A sum of squares for a Heisenberg magnet on a strip of five triangles

Site i has spin sᵢ and spin vector Sᵢ (ħ = 1). Enclose the lowest eigenvalue E₀ of
  (a) H = 2S₁·S₂ + S₁·S₃ + S₂·S₃ + 2S₂·S₄ + S₃·S₄ + 3S₃·S₅ + S₄·S₅ + 2S₄·S₆ + S₅·S₆ + S₅·S₇ + 2S₆·S₇, with all spins 1/2
  (b) H = S₁·S₂ + S₁·S₃ + S₂·S₃ + S₂·S₄ + S₃·S₄ + S₃·S₅ + S₄·S₅ + S₄·S₆ + S₅·S₆ + S₅·S₇ + S₆·S₇, with all spins 1/2

Bounds are rounded outwards (lower ones down, upper ones up). Percentages come from the rounded numbers as printed.

(a) The aim is to write the energy as a constant plus squares A†A, whose means cannot be negative. Write [i j] for 4Sᵢ·Sⱼ. For spins ½, [i j]² = 3 − 2[i j] and [i j][j k] + [j k][i j] = 2[i k]. H is unchanged by the site permutation (1 7)(2 6)(3 5). Average the ground state over the group that this generates, and write ≃ between operators that then have equal means. Let K = 4H ≃ 4[1 2] + 2[1 3] + 2[2 3] + 4[2 4] + 2[3 4] + 3[3 5], and take
  A₁ = 3 − 2[1 4] − [4 7]
    A₁² = 24 − 20[1 4] − 8[4 7] + 4[1 7] ≃ 24 − 28[1 4] + 4[1 7]
  A₂ = 3[1 3] + 4[1 5] − 3[4 5]
    A₂² = 102 − 18[1 3] + 24[3 5] − 18[1 3][4 5] − 32[1 5] − 24[1 4] − 18[4 5] ≃ 102 − 18[1 3] + 24[3 5] − 18[1 3][4 5] − 32[1 5] − 24[1 4] − 18[3 4]
  A₃ = 13 − [1 5] + [3 4] + 4[3 5] + [3 7] + [4 5] + 3[5 7]
    A₃² = 256 − 28[1 5] + 32[3 4] + 80[3 5] + 48[3 7] + 32[4 5] + 68[5 7] − 2[1 5][3 4] − 8[1 3] − 2[1 5][3 7] − 2[1 4] − 6[1 7] + 8[4 7] + 6[3 4][5 7] + 2[3 7][4 5] ≃ 256 + 20[1 5] + 64[3 4] + 80[3 5] + 60[1 3] − 2[1 5][3 7] + 6[1 4] − 6[1 7] + 6[1 3][4 5]
  A₄ = 8 + 2[4 6] + [5 6] + 2[6 7]
    A₄² = 91 + 24[4 6] + 14[5 6] + 24[6 7] + 4[4 5] + 8[4 7] + 4[5 7] ≃ 91 + 24[2 4] + 14[2 3] + 24[1 2] + 4[3 4] + 8[1 4] + 4[1 3]
Let W = 5A₁² + A₂² + 3A₃² + 20A₄², and compare it with the energy term by term:
operator | coefficient in W | in 120K
[1 2] | 20·24 = 480 | 480
[1 3] | −18 + 3·60 + 20·4 = 242 | 240
[2 3] | 20·14 = 280 | 240
[2 4] | 20·24 = 480 | 480
[3 4] | −18 + 3·64 + 20·4 = 254 | 240
[3 5] | 24 + 3·80 = 264 | 360
[1 4] | 5·(−28) − 24 + 3·6 + 20·8 = 14 | 0
[1 7] | 5·4 + 3·(−6) = 2 | 0
[1 3][4 5] | −18 + 3·6 = 0 | 0
[1 5] | −32 + 3·20 = 28 | 0
[1 5][3 7] | 3·(−2) = −6 | 0
1 | 5·24 + 102 + 3·256 + 20·91 = 2810 | 0
So 120K ≃ W − 2810 − 2[1 3] − 40[2 3] − 14[3 4] + 96[3 5] − 14[1 4] − 2[1 7] − 28[1 5] + 6[1 5][3 7]. As ⟨W⟩ ≥ 0 and each bracket is −3 or 1, 4E₀ ≥ (−2810 − 2 − 40 − 14 − 288 − 14 − 2 − 28 − 18)/120 = −134/5 = −26.8.

For an upper bound, take a + b − c, where a = (1,2)(3,5)(4,6), b = (2,4)(3,5)(6,7), c = (1,2)(3,5)(6,7) are products of singlets (↑↓ − ↓↑)/√2, with the free spin up. Between two of them, Sᵢ·Sⱼ is −3/4 or 3/4 times the overlap if their bonds link i to j in an odd or even number of steps, and otherwise 0. So
  ⟨a|H|a⟩ = (3/4)(−2 − 3 − 2) = −21/4
  ⟨a|b⟩ = 1/4, ⟨a|H|b⟩ = (3/16)(−2 − 2 − 3 − 2 − 2) = −33/16
  ⟨a|c⟩ = −1/2, ⟨a|H|c⟩ = (−3/8)(−2 − 3 − 2 − 2) = 27/8
  ⟨b|H|b⟩ = (3/4)(−2 − 3 − 2) = −21/4
  ⟨b|c⟩ = −1/2, ⟨b|H|c⟩ = (−3/8)(−2 − 2 − 3 − 2) = 27/8
  ⟨c|H|c⟩ = (3/4)(−2 − 3 − 2) = −21/4
and ⟨H⟩ = [−21/4 + 2·(−33/16) − 2·(27/8) − 21/4 − 2·(27/8) − 21/4]/[1 + 2·(1/4) − 2·(−1/2) + 1 − 2·(−1/2) + 1] = −267/44 ≤ −6.0681.

Hence −6.7 ≤ E₀ ≤ −6.0681, a gap of 10% of the trial energy's depth below the spectrum's mean (at 0). Numerically (uncertified) E₀ ≈ −6.1498, so the lower bound has 87% of the slack.

(b) Average as before. Let K = 4H ≃ 2[1 2] + 2[1 3] + 2[2 3] + 2[2 4] + 2[3 4] + [3 5], and take
  A₁ = 4 + 2[3 5] − [4 6] + 2[5 7]
    A₁² = 43 + 8[3 5] − 10[4 6] + 8[5 7] − 4[3 5][4 6] + 8[3 7] − 4[4 6][5 7] ≃ 43 + 8[3 5] − 10[2 4] + 8[1 3] − 4[2 4][3 5] + 8[1 5] − 4[1 3][2 4]
  A₂ = 2 − 2[3 6] − 2[3 7] + [6 7]
    A₂² = 31 − 20[3 6] − 20[3 7] + 10[6 7] ≃ 31 − 20[2 5] − 20[1 5] + 10[1 2]
  A₃ = 12 + 2[2 4] + 2[3 4] + [3 5] + 2[4 5] + 2[4 6]
    A₃² = 195 + 40[2 4] + 44[3 4] + 30[3 5] + 44[4 5] + 40[4 6] + 8[2 3] + 4[2 4][3 5] + 8[2 5] + 8[2 6] + 8[3 6] + 4[3 5][4 6] + 8[5 6] ≃ 195 + 80[2 4] + 88[3 4] + 30[3 5] + 16[2 3] + 8[2 4][3 5] + 16[2 5] + 8[2 6]
  A₄ = 9 + [4 6] + 2[5 6] + 2[5 7] + 3[6 7]
    A₄² = 135 + 16[4 6] + 40[5 6] + 40[5 7] + 44[6 7] + 4[4 5] + 4[4 6][5 7] + 6[4 7] ≃ 135 + 16[2 4] + 40[2 3] + 40[1 3] + 44[1 2] + 4[3 4] + 4[1 3][2 4] + 6[1 4]
Let W = 10A₁² + 4A₂² + 5A₃² + 10A₄²:
operator | in W | in 240K
[1 2] | 4·10 + 10·44 = 480 | 480
[1 3] | 10·8 + 10·40 = 480 | 480
[2 3] | 5·16 + 10·40 = 480 | 480
[2 4] | 10·(−10) + 5·80 + 10·16 = 460 | 480
[3 4] | 5·88 + 10·4 = 480 | 480
[3 5] | 10·8 + 5·30 = 230 | 240
[2 4][3 5] | 10·(−4) + 5·8 = 0 | 0
[1 5] | 10·8 + 4·(−20) = 0 | 0
[1 3][2 4] | 10·(−4) + 10·4 = 0 | 0
[2 5] | 4·(−20) + 5·16 = 0 | 0
[2 6] | 5·8 = 40 | 0
[1 4] | 10·6 = 60 | 0
1 | 10·43 + 4·31 + 5·195 + 10·135 = 2879 | 0
So 240K ≃ W − 2879 + 20[2 4] + 10[3 5] − 40[2 6] − 60[1 4]. Thus 4E₀ ≥ (−2879 − 60 − 30 − 40 − 60)/240 = −12.7875.

For an upper bound, take 4a − 3b + 2c − 2d, where a = (1,2)(3,4)(5,7), b = (1,3)(4,6)(5,7), c = (1,6)(2,3)(5,7), d = (1,3)(4,5)(6,7). So
  ⟨a|H|a⟩ = (3/4)(−1 − 1 − 1) = −9/4
  ⟨a|b⟩ = −1/4, ⟨a|H|b⟩ = (−3/16)(−1 − 1 + 1 − 1 − 1 − 1 − 1) = 15/16
  ⟨a|c⟩ = −1/4, ⟨a|H|c⟩ = (−3/16)(−1 + 1 − 1 + 1 − 1 + 1 − 1) = 3/16
  ⟨a|d⟩ = −1/8, ⟨a|H|d⟩ = (−3/32)(−1 − 1 + 1 − 1 − 1 + 1 − 1 − 1 + 1 − 1 − 1) = 15/32
  ⟨b|H|b⟩ = (3/4)(−1 − 1 − 1) = −9/4
  ⟨b|c⟩ = 1/4, ⟨b|H|c⟩ = (3/16)(1 − 1 − 1 + 1 − 1 − 1 − 1) = −9/16
  ⟨b|d⟩ = 1/2, ⟨b|H|d⟩ = (3/8)(−1 − 1 − 1 + 1 − 1 − 1) = −3/2
  ⟨c|H|c⟩ = (3/4)(−1 − 1) = −3/2
  ⟨c|d⟩ = 1/8, ⟨c|H|d⟩ = (3/32)(1 − 1 − 1 + 1 − 1 + 1 − 1 − 1 + 1 − 1 − 1) = −9/32
  ⟨d|H|d⟩ = (3/4)(−1 − 1 − 1) = −9/4
and ⟨H⟩ = [16·(−9/4) − 24·(15/16) + 16·(3/16) − 16·(15/32) + 9·(−9/4) − 12·(−9/16) + 12·(−3/2) + 4·(−3/2) − 8·(−9/32) + 4·(−9/4)]/[16 − 24·(−1/4) + 16·(−1/4) − 16·(−1/8) + 9 − 12·(1/4) + 12·(1/2) + 4 − 8·(1/8) + 4] = −11/4 = −2.75.

Hence −3.1969 ≤ E₀ ≤ −2.75, a gap of 16% of the trial energy's depth below the spectrum's mean (at 0). Numerically E₀ ≈ −2.8714, so the lower bound has 73% of the slack.